The head of the 2 ← 0 band of ²³Na²⁰³Tl

For the ¹Σ⁺ state of ²³Na²⁰³Tl, let ρ = r/(3.271 Å) > 0 be the scaled bond length and z = 1 − 1/ρ. At rotational quantum number J, in cm⁻¹,

H_J = 0.07629(−d²/dρ² + J(J + 1)/ρ²) + V, V = 59100z² − 30000z³ − 91000z⁴ − 70000z⁵ + 1500000z⁶.

The constant B = 0.07629 belongs to the reduced mass 20.651 u. V was fitted to CCSD(T)/def2-TZVPP energies from 2.85 to 3.83 Å (rms error 0.5 cm⁻¹ about its unrounded minimum) and made to keep a single well outside that range; the rounded numbers define H_J.

Its eigenvalues are E(v, J), v = 0, 1, …. The R branch has lines R(J) = E(2, J + 1) − E(0, J). Find a J at which they stop rising and turn back, and prove it. All claims are about this model, not about experiment.

Bounds, including derived ones, are rounded outwards (lower ones down, upper ones up). Widths come from the rounded bounds, not all of which are printed.

An uncertified grid solution has rotational constants B₀ = 0.0760932 and B₂ = 0.0752990. With m = J + 1 the lines are then near 265.32 + 0.1513922m − 0.0007942m², highest at J ≈ 94.3. The centrifugal term −4Dm³, with D = 0.07629²/59100 = 9.85×10⁻⁸, moves this to 88.4, and the grid's own lines peak at J = 87. A proof needs opposite signs for

R(87) − R(86) = E(2, 88) − E(2, 87) − E(0, 87) + E(0, 86),
R(88) − R(87) = E(2, 89) − E(2, 88) − E(0, 88) + E(0, 87).

Upper bounds alone decide neither. Sharp lower bounds up to v = 2 need a rough one on v = 3. Sturm's theorem gives V ≥ 50600z² on z < 1. This Kratzer potential has the exact levels 50600·(1 − g/n²), with g = 50600/0.07629 = 663258.618 and n = v + ½ + √(g + (J + ½)²). Hence E(3, 86) ≥ 989.3 (n = 822.487710), E(3, 87) ≥ 1002.1 (n = 822.593931), E(3, 88) ≥ 1015.1 (n = 822.701360) and E(3, 89) ≥ 1028.2 (n = 822.809995).

At J = 88, the 3 functions ρ^(873 + k) exp(−860ρ), k = 0, 1, 2, have Ritz values θ = 656.9317, 787.0148, 916.0146, rounded up. The residuals (H − θᵢ)φᵢ of the Ritz vectors have the Gram matrix

G ≈ [1.1744, 0.12392, 0.15206; 0.12392, 4.8994, 0.37390; 0.15206, 0.37390, 11.923].

The distances to 1015.1 are d = 358.17, 228.09, 99.085. Lehmann's lower bounds are the eigenvalues of the matrix form of Temple's formula,

θᵢδᵢⱼ − Gᵢⱼ/√(dᵢdⱼ) ≈ [656.9283, −0.0004, −0.0008; −0.0004, 786.9933, −0.0025; −0.0008, −0.0025, 915.8942],

namely E(0, 88) ≥ 656.9283, E(1, 88) ≥ 786.9932 and E(2, 88) ≥ 915.8941.

The table's first two rows take their upper bounds from ρ^873 to ρ^875, times exp(−860ρ), and each later row adds one power at either end. Widths of enclosures are relative to 2B = 0.15258, the spacing of lines near the band's origin. Bounds that are not printed are kept to 7 decimals. Lehmann's times leave out optimizing the Kratzer potential and the exponents.

lower bounds | width of E(0, 88) | width of E(2, 88) | R(87) − R(86) | R(88) − R(87) | time
Kratzer | 3530% | 14200% | [−27, 28] | [−27, 28] | 200 ms
Lehmann, 3 functions | 2.2% | 79% | [−0.13, 0.13] | [−0.13, 0.14] | 20 ms
Lehmann, 5 functions | 0.00052% | 78% | [−0.12, 0.13] | [−0.12, 0.12] | 20 ms
Lehmann, 7 functions | 6.6×10⁻⁵% | 0.013% | [0.001426, 0.001465] | [−0.000439, −0.000394] | 30 ms
Lehmann, 9 functions | 6.6×10⁻⁵% | 0.0036% | [0.001440, 0.001452] | [−0.000421, −0.000409] | 40 ms
Lehmann, 11 functions | 6.6×10⁻⁵% | 6.6×10⁻⁵% | [0.0014457, 0.0014461] | [−0.0004152, −0.0004148] | 40 ms

Both signs are first decided with 7 functions. The last row gives

J | E(0, J) | E(2, J + 1) | R(J)
86 | [630.8214076, 630.8214077] | [902.9986779, 902.9986780] | [272.1772702, 272.1772704]
87 | [643.8034019, 643.8034020] | [915.9821181, 915.9821182] | [272.1787161, 272.1787163]
88 | [656.9286156, 656.9286157] | [929.1069168, 929.1069169] | [272.1783011, 272.1783013]

So the R branch of ²³Na²⁰³Tl turns back at J = 87, about 6.86 cm⁻¹ above the band's origin. The rigid estimate 94.3 is 7 lines too late, and the corrected one, 88.4, is 1 line too late.

Gaps and ratios use the printed bounds unless stated. Intermediate decimals and uncertified values are each rounded from full precision, but the formula for the lines and both estimates of J use the printed constants.